Temple and Schur bounds for Cr₄ as a square with coupled diagonals

All 4 sites are Cr³⁺ (s = 3/2). H = Σ J Sᵢ·Sⱼ over 6 bonds (model values, cm⁻¹):
J = 20 on 1–3
J = 16 on 1–4, 2–3
J = 15 on 2–4
J = 5 on 1–2
J = 4 on 3–4
Bound E(S), the lowest energy of total spin S, and find the ground state's spin.

Bounds are rounded outwards (lower ones down, upper ones up), and the terms of Schur's sum are rounded up. Errors and differences come from the printed numbers.

With S(…) summing spins, H is H₀ = 5 S₁·S₂ + 4 S₃·S₄ + 16 S(1,2)·S(3,4) plus V = 4 S₁·S₃ − S₂·S₄. If S(1,2) and S(3,4) have spins a and b, H₀ has Kambe's levels ε = −5.5 a(a+1) − 6 b(b+1) + 8 S(S+1) − 33.75. Piece by piece,
  4 S₁·S₃ ≥ −4×(3/2)×(3/2 + 1) = −15
  −S₂·S₄ ≥ −(3/2)×(3/2) = −2.25
So V ≥ −15 − 2.25 = −17.25.

By Weyl, a sector's nth level is at least its nth ε − 17.25; ρ is this bound for n = 2. Its first Kambe state has ⟨H⟩ = η ≥ E, where each bond of V adds J × projection factors × the dot product of the groups it joins. V's squared elements w to other states follow from 6j symbols, and only nonzero ones are listed. Temple gives E ≥ η − Σw/(ρ − η) if η < ρ. The Schur complement gives E ≥ L if L < ρ and Σ w/(ε − 17.25 − L) ≤ η − L.

S = 0, 4 multiplets: (a, b) = (3, 3) at ε = −171.75, (2, 2) at −102.75, (1, 1) at −56.75, (0, 0) at −33.75.
  η = −171.75 + 4×(1/2)×(1/2)×(−12) − 1×(1/2)×(1/2)×(−12) = −180.75, and ρ = −120.
  To (2, 2) at −102.75: w = (4 − 1)²×63/80 = 7.0875
  Temple: E ≥ −180.75 − 7.0875/60.75 ≥ −180.8667.
  Schur: L = −180.8665 works, as 7.0875/60.8665 ≤ 0.11645 ≤ 0.1165.

S = 1, 9 multiplets: (a, b) = (3, 3) at ε = −155.75, (2, 3) at −122.75, (3, 2) at −119.75, (2, 2) at −86.75, …
  η = −155.75 + 4×(1/2)×(1/2)×(−11) − 1×(1/2)×(1/2)×(−11) = −164, and ρ = −140.
  To (2, 3) at −122.75: w = (4 + 1)²×1/4 = 6.25
  To (3, 2) at −119.75: w = (4 + 1)²×1/4 = 6.25
  To (2, 2) at −86.75: w = (4 − 1)²×7/10 = 6.3
  Temple: E ≥ −164 − 18.8/24 ≥ −164.7834.
  Schur: L = −164.5848 works, as 6.25/24.5848 + 6.25/27.5848 + 6.3/60.5848 ≤ 0.25423 + 0.22658 + 0.10399 = 0.5848 ≤ 0.5848.

Diagonalization certifies −180.846534 ≤ E(0) ≤ −180.846533. Errors from that upper end, relative to η − E ≈ −180.75 + 180.846533 = 0.096533, with Schur and Ritz keeping the lowest Kambe states exactly:
  Weyl: ≥ −189 (8446%)
  Temple: ≥ −180.8667 (21%)
  1 state: ≥ −180.8665 (21%), ≤ −180.75 (100%)
  2 states: ≥ −180.846568 (0.036%), ≤ −180.84630 (0.24%)
  3 states: ≥ −180.846534 (<0.01%), ≤ −180.846533 (<0.01%)
Second-order perturbation theory, −180.75 − 7.0875/69 ≈ −180.8527, is too low by 6.4% of η − E.

For other spins Weyl gives E(2) ≥ −141 from (3, 3), E(3) ≥ −93 from (3, 3), E(4) ≥ −29 from (3, 3), and no less for the rest. So S = 0 is lowest, by between −164.5848 + 180.846533 = 16.261733 and −164 + 180.846534 = 16.846534 cm⁻¹.